Delsarte–Yudin bounds for 96 particles on the sphere S³ with the Gaussian core exp(−10r²)

N = 96 classical particles lie on the unit sphere in ℝ⁴, and r is the chord between two. The energy E sums exp(−10r²) over all 4560 pairs, and E₀ is its minimum.

Bounds are rounded outwards (lower ones down, upper ones up). Gaps come from the printed bounds, and shares of the gap are rounded so that they add up.

With t = x·y = 1 − r²/2, a pair has f(t) = exp(20t − 20). The zonal polynomials of S³ are P₁ = t, P₂ = (4t² − 1)/3, P₃ = 2t³ − t, P₄ = (16t⁴ − 12t² + 1)/5, P₅ = (16t⁵ − 16t³ + 3t)/3, P₆ = (64t⁶ − 80t⁴ + 24t² − 1)/7, … By the addition theorem, each structure factor S_k = 1 + (1/48) Σ_pairs P_k(t) is a sum of squares. For h = Σ c_k P_k,
E = 4608 c₀ − 48 h(1) + Σ_pairs (f − h) + 48 Σ_(k≥1) c_k S_k,
so E₀ ≥ 4608 c₀ − 48 h(1) if h ≤ f and c₁, c₂, … ≥ 0.

Where should h touch f? The uniform moments are ⟨t^j⟩ = 0, 1/4, 0, 1/8, 0, 5/64, 0, 7/128, 0, … If S₁ to S_m vanished, a particle's 95 partners would have Σ t^j = 96⟨t^j⟩ − 1 = −1, 23, −1, 11, −1, 13/2, −1, 17/4, −1, … up to j = m. Rule m, the Gauss or Radau quadrature for these sums, puts w partners at each root t of a polynomial. As f's derivatives are nonnegative, its Hermite interpolant there is an h ≤ f. Each has c_k ≥ 0, and proves E₀ ≥ 48 Σ w f. The last column is the rule's own 1 + Σ w P_(m+1)(t), which no real configuration can make negative. The table skips some m, and its entries are calculated from the unrounded t and w.
m | polynomial | t (w) | f(t) | lower bound | S_(m+1)
1 | 95t + 1 | −0.011 (95) | 1.670×10⁻⁹ | 7×10⁻⁶ | −31
2 | (t + 1)(47t − 11) | −1 (18.83), 0.234 (76.17) | 4.2×10⁻¹⁸, 2.223×10⁻⁷ | 0.0008 | −34
3 | 91t² + 3t − 22 | −0.508 (46.92), 0.475 (48.08) | 7.903×10⁻¹⁴, 2.780×10⁻⁵ | 0.06 | −17
4 | (t + 1)(66t² − 19t − 11) | −1 (6.65), −0.289 (52.34), 0.577 (36.01) | 4.2×10⁻¹⁸, 6.374×10⁻¹², 0.0002110 | 0.36 | −18
5 | 82t³ + 6t² − 39t − 1 | −0.715 (23.12), −0.026 (46.81), 0.667 (25.07) | 1.3×10⁻¹⁵, 1.236×10⁻⁹, 0.001285 | 1.54 | −11
7 | 264t⁴ + 40t³ − 183t² − 15t + 14 | −0.817 (12.43), −0.339 (32.93), 0.256 (34.16), 0.749 (15.47) | 1.6×10⁻¹⁶, 2.352×10⁻¹², 3.426×10⁻⁷, 0.006607 | 4.90 | −6.6
8 | (t + 1)(560t⁴ − 104t³ − 336t² + 39t + 21) | −1 (1.59), −0.702 (17.98), −0.210 (32.52), 0.331 (29.51), 0.767 (13.4) | 4.2×10⁻¹⁸, 1.6×10⁻¹⁵, 3.072×10⁻¹¹, 1.556×10⁻⁶, 0.009397 | 6.04 | −5.3
9 | 656t⁵ + 240t⁴ − 560t³ − 144t² + 87t + 9 | −0.881 (6.75), −0.552 (20.88), −0.094 (29.68), 0.385 (25.51), 0.777 (12.18) | 4.6×10⁻¹⁷, 3.281×10⁻¹⁴, 3.127×10⁻¹⁰, 4.561×10⁻⁶, 0.01146 | 6.701 | −1.1
10 | (t + 1)(312t⁵ + 80t⁴ − 260t³ − 48t² + 39t + 3) | −1 (0.54), −0.839 (8.11), −0.515 (20.75), −0.073 (28.71), 0.392 (24.85), 0.778 (12.04) | 4.2×10⁻¹⁸, 1.1×10⁻¹⁶, 6.992×10⁻¹⁴, 4.787×10⁻¹⁰, 5.282×10⁻⁶, 0.01170 | 6.766 | 5.7
At m = 11, 40t⁶ + 168t⁵ + 20t⁴ − 140t³ − 27t² + 21t + 2 has a root outside (−1, 1). Rule 10 has S₁₂ = 7.1, S₁₃ = −5.3, S₁₄ = −0.88, S₁₅ = 1.5, S₁₆ = 0.77.

For an explicit h of degree 5, round the nodes to −0.7, −0.7, 0, 0, 0.7, 0.7 (doubled where h is tangent). Calculated unrounded and shown to 5 decimals (or to one digit where that would give 0), f's divided differences are
order 0: 2×10⁻¹⁵, 2×10⁻¹⁵, 2×10⁻⁹, 2×10⁻⁹, 0.00248, 0.00248
order 1: 3×10⁻¹⁴, 3×10⁻⁹, 4×10⁻⁸, 0.00354, 0.04958
order 2: 4×10⁻⁹, 5×10⁻⁸, 0.00506, 0.06576
order 3: 7×10⁻⁸, 0.00361, 0.08672
order 4: 0.00258, 0.05936
order 5: 0.04056
h = 2×10⁻¹⁵ + (3×10⁻¹⁴)(t + 0.7) + (4×10⁻⁹)(t + 0.7)² + (7×10⁻⁸)(t + 0.7)²t + 0.00258(t + 0.7)²t² + 0.04056(t + 0.7)²t²(t − 0.7)
= 2×10⁻⁹ + (4×10⁻⁸)t − 0.01265t² − 0.01626t³ + 0.03097t⁴ + 0.04056t⁵
= 0.00071 + 0.00454 P₁ + 0.00794 P₂ + 0.01215 P₃ + 0.00968 P₄ + 0.0076 P₅.
Here f − h = (t + 0.7)²t²(t − 0.7)² f⁽⁶⁾(ξ)/720 ≥ 0, h(1) = 0.04262 and E₀ ≥ 1.2.

Rule 10 violates S₁₃ ≥ 0. Linear programs go further, with h ≤ f proved in interval arithmetic.
degree | k > 10 held at S_k ≈ 0 | nearest shells t (w) with w ≥ 0.01, uncertified | lower bound | next S_k ≤ −0.002 (k ≤ 30) | seconds
13 | 13 | −0.042 (25.81), 0.399 (24.15), 0.778 (11.95) | 6.803 | S₁₄ = −3.1 | 0.08
14 | 13, 14 | 0.011 (19.8), 0.405 (23.31), 0.779 (11.88) | 6.829 | S₁₅ = −3.7 | 0.1
15 | 13, 14, 15 | 0.152 (13.03), 0.429 (19.95), 0.781 (11.62) | 6.931 | S₁₆ = −1.5 | 0.1
16 | 13, 14, 15, 16 | 0.201 (12.47), 0.438 (18.32), 0.781 (11.57) | 6.942 | S₁₇ = −1.4 | 0.1
30 | 13, 14, 15, 16, 17, 21, 22, 26, 27 | 0.263 (12.65), 0.454 (15.44), 0.781 (11.47) | 6.973 | – | 0.2

The best of 1000 numerical descents has, numerically, 36 kinds of site, with t from −0.964 to 0.827. Its verified energy gives 6.973 ≤ E₀ ≤ 7.360. Relative to the upper bound, the gap is 100% at degree 1, 100% at 2, 99% at 3, 95% at 4, 79% at 5, 33% at 7, 18% at 8, 9.0% at 9, 8.1% at 10, 7.6% at 13, 7.2% at 14, 5.8% at 15, 5.7% at 16 and 5.3% at 30.

Of the remaining gap of 0.387, Σ (f − h) supplies 43.5% (all shares are uncertified, and from unrounded values). Here the trial's pairs are assigned to the relaxed optimum's nearest shell in t, for the first 7 of 10:
r | partners, relaxed | partners, trial | share of gap
0.661 | 11.5 | 11.6 | 35.0%
1.045 | 15.4 | 16.54 | 3.3%
1.214 | 12.6 | 12.06 | 0.1%
1.428 | 8.70 | 7.63 | under 0.1%
1.488 | 12.5 | 13.5 | under 0.1%
1.589 | 7.71 | 5.42 | under 0.1%
1.677 | 4.20 | 7.6 | under 0.1%
The S_k supply 56.5%, with 31.0% from those that the next table leaves out. Forbidding P_k at degree 30 adds the last column to the relative gap. A 0 means zero within the solvers' tolerance.
k | c_k | relaxed S_k | trial S_k | share of gap | loss
1 | 0.0159 | 0 | 0.00012 | under 0.1% | 95%
2 | 0.0300 | 0 | 0.0037 | 1.4% | 95%
8 | 0.0128 | 0 | 0.072 | 11.5% | 24%
9 | 0.00529 | 0 | 0.12 | 7.8% | 8.6%
10 | 0 | 0.99 | 1.3 | 0% | 0
11 | 0 | 5.7 | 4.7 | 0% | 0
12 | 0 | 2.1 | 2.1 | 0% | 0
13 | 0.00202 | 0 | 0.19 | 4.8% | 2.3%

No slack term can exceed the gap, so a ground state has every r ≥ 0.22 (by interval bounds on the last f − h; the trial's least is 0.588).